Sum-rule bounds on the π polarizability of formaldonitrone

Formaldonitrone, CH₃NO, is the planar all-trans zigzag CH₂–NH–O, numbered 1 to 3 in that order. Its chain bonds lie in the yz plane at ±30° to +y, with the even atoms towards +z, and all its angles are 120°. It has C1–N2 = 1.31, N2–O3 = 1.26, C–H = 1.09 and N–H = 1.01 Å. Ĥ is the Coulomb Hamiltonian of 4 π electrons (20 more are frozen) in 3 orbitals: π₁² π₂² of Hartree–Fock (RHF) in cc-pVDZ, and the virtual π combination closest to the STO-3G space. Its rounded integrals define a finite-basis problem, not the continuum one. Energies are in Eh, with totals counted from E(RHF) = −168.820 Eh. The Fock levels are π₁ −0.611 (56% on N2), π₂ −0.333 (56% on O3) and π₃ 0.204 (48% on C1). Percentages are uncertified weights of orbitals on atoms and, below, of vectors in excitations i → a of the RHF determinant (only the largest are listed).

ψ is the lowest of 6 ¹A′ states (in Cs). An excited state n, at ω above it, has strength s = |⟨n|Y|ψ⟩|², where Y sums the electrons' coordinates. Bound α_yy = 2Σs/ω, and likewise α_zz, in atomic units, from the sums m_k = Σsωᵏ, which are expectation values in ψ, and a sharp floor under ω. Bounds are rounded outwards. Widths are taken from the printed bounds; other table entries, intermediate steps and diagnostics use unrounded values.

Y takes ψ into 5 excited ¹A′ states, as 95% π₂ → π₃ and 4.2% π₁ π₂ → π₃². The lowest (80% π₂ → π₃) has ω ≥ Δ = 0.333. Both ψ and Δ come from an untimed diagonalization, and are then verified. The sums are m₀ = 2.79880, m₁ = 0.987191, m₂ = 0.358749 and m₃ = 0.136980. Putting every ω at Δ gives Unsöld's α_yy ≤ 2m₀/Δ = 5.5976/0.333 ≈ 16.9. The mean is a₁ = m₁/m₀ = 0.35272, so by convexity α_yy ≥ 5.5976/0.35272 ≈ 15.86. With the variance b₁² = m₂/m₀ − a₁² ≈ 0.00377, the worst case is a 2×2 matrix with elements a₁, b₁ and a* that has one level at Δ. That needs a* = 0.333 + 0.00377/(0.35272 − 0.333) ≈ 0.524, so α_yy ≤ 5.5976/(0.35272 − 0.00377/0.5241) ≈ 16.21. From m₃ the true element is a₂ ≈ 0.6373, and 5.5976/(0.35272 − 0.00377/0.6373) ≈ 16.140 is a lower bound again. In general the sums through m_2k fix k Lanczos steps, and α_yy = 2m₀/(a₁ − b₁²/(a₂ − b₂²/…)). As the derivatives of 1/ω alternate in sign, this is too low when cut off after a_k (Gauss), and too high when closed by the a* that puts a pole at Δ (Radau):
k | a_k | b_k | a* | α_yy ≥ | ≤ | width/middle
1 | 0.3527 | 0.06139 | 0.5241 | 15.86 | 16.21 | 2.2%
2 | 0.6373 | 0.2772 | 1.012 | 16.140 | 16.178 | 0.24%
3 | 1.122 | 0.1063 | 0.4353 | 16.1735 | 16.1745 | 0.0062%

The 3 steps take <0.1 ms. At k = 2, Gauss puts the rounded strengths 2.684 at 0.340 and 0.114 at 0.650, and Radau 2.498 at 0.333, 0.297 at 0.509 and 0.004 at 1.160. The uncertified spectrum's main lines are 2.53 at 0.334 (80% π₂ → π₃) and 0.252 at 0.513 (49% π₁ → π₃). Radau's pole at Δ gives 93% of its bound, and the real level 94% of α_yy. The upper side has 9.5% of the unrounded slack. The oscillator strengths sum to 2m₁ = 1.97, against 4 active electrons.

Z takes ψ into 5 excited ¹A′ states, as 91% π₁ → π₃ and 5.3% π₂ → π₃. The lowest (80% π₂ → π₃) has ω ≥ Δ = 0.333. Here m₀ = 0.5316, so α_zz ≤ 1.063/0.333 ≈ 3.20, and then:
k | a_k | b_k | a* | α_zz ≥ | ≤ | width/middle
1 | 0.5559 | 0.09728 | 0.3754 | 1.912 | 2.004 | 4.7%
2 | 0.8512 | 0.2703 | 0.4865 | 1.9514 | 1.9601 | 0.44%
3 | 0.8366 | 0.2758 | 0.5503 | 1.9560 | 1.9571 | 0.056%

By each table's last row, the difference α_yy − α_zz lies in [14.2164, 14.2185], and its sign is settled at k = 1. At a frequency ν < 0.333, 2/ω becomes 1/(ω − ν) + 1/(ω + ν). At k = 3, the ν² coefficient of α_yy lies in [139.490, 139.588], and α_yy(ν) in:
ν | k = 1 | k = 2 | k = 3
0.1 | [17.25, 17.75] | [17.643, 17.712] | [17.7034, 17.7057]
0.2 | [23.3, 25.0] | [24.52, 24.86] | [24.807, 24.828]
0.3 | [57.3, 82.3] | [71.6, 81.5] | [79.4, 80.9]

Changing C1–N2 from 1.31 Å, with new orbitals:
C1–N2 | Δ | m₀ | a₁ | b₁ | α_yy at k = 1 | at k = 3
1.20 Å | 0.359 | 2.536 | 0.3905 | 0.0830 | [12.98, 13.40] | [13.3782, 13.3789]
1.40 Å | 0.320 | 2.948 | 0.3319 | 0.0472 | [17.76, 18.01] | [17.9673, 17.9686]
1.60 Å | 0.293 | 3.181 | 0.2981 | 0.0414 | [21.34, 21.54] | [21.5063, 21.5080]

So α_yy rises at each step from 1.20 Å to 1.60 Å.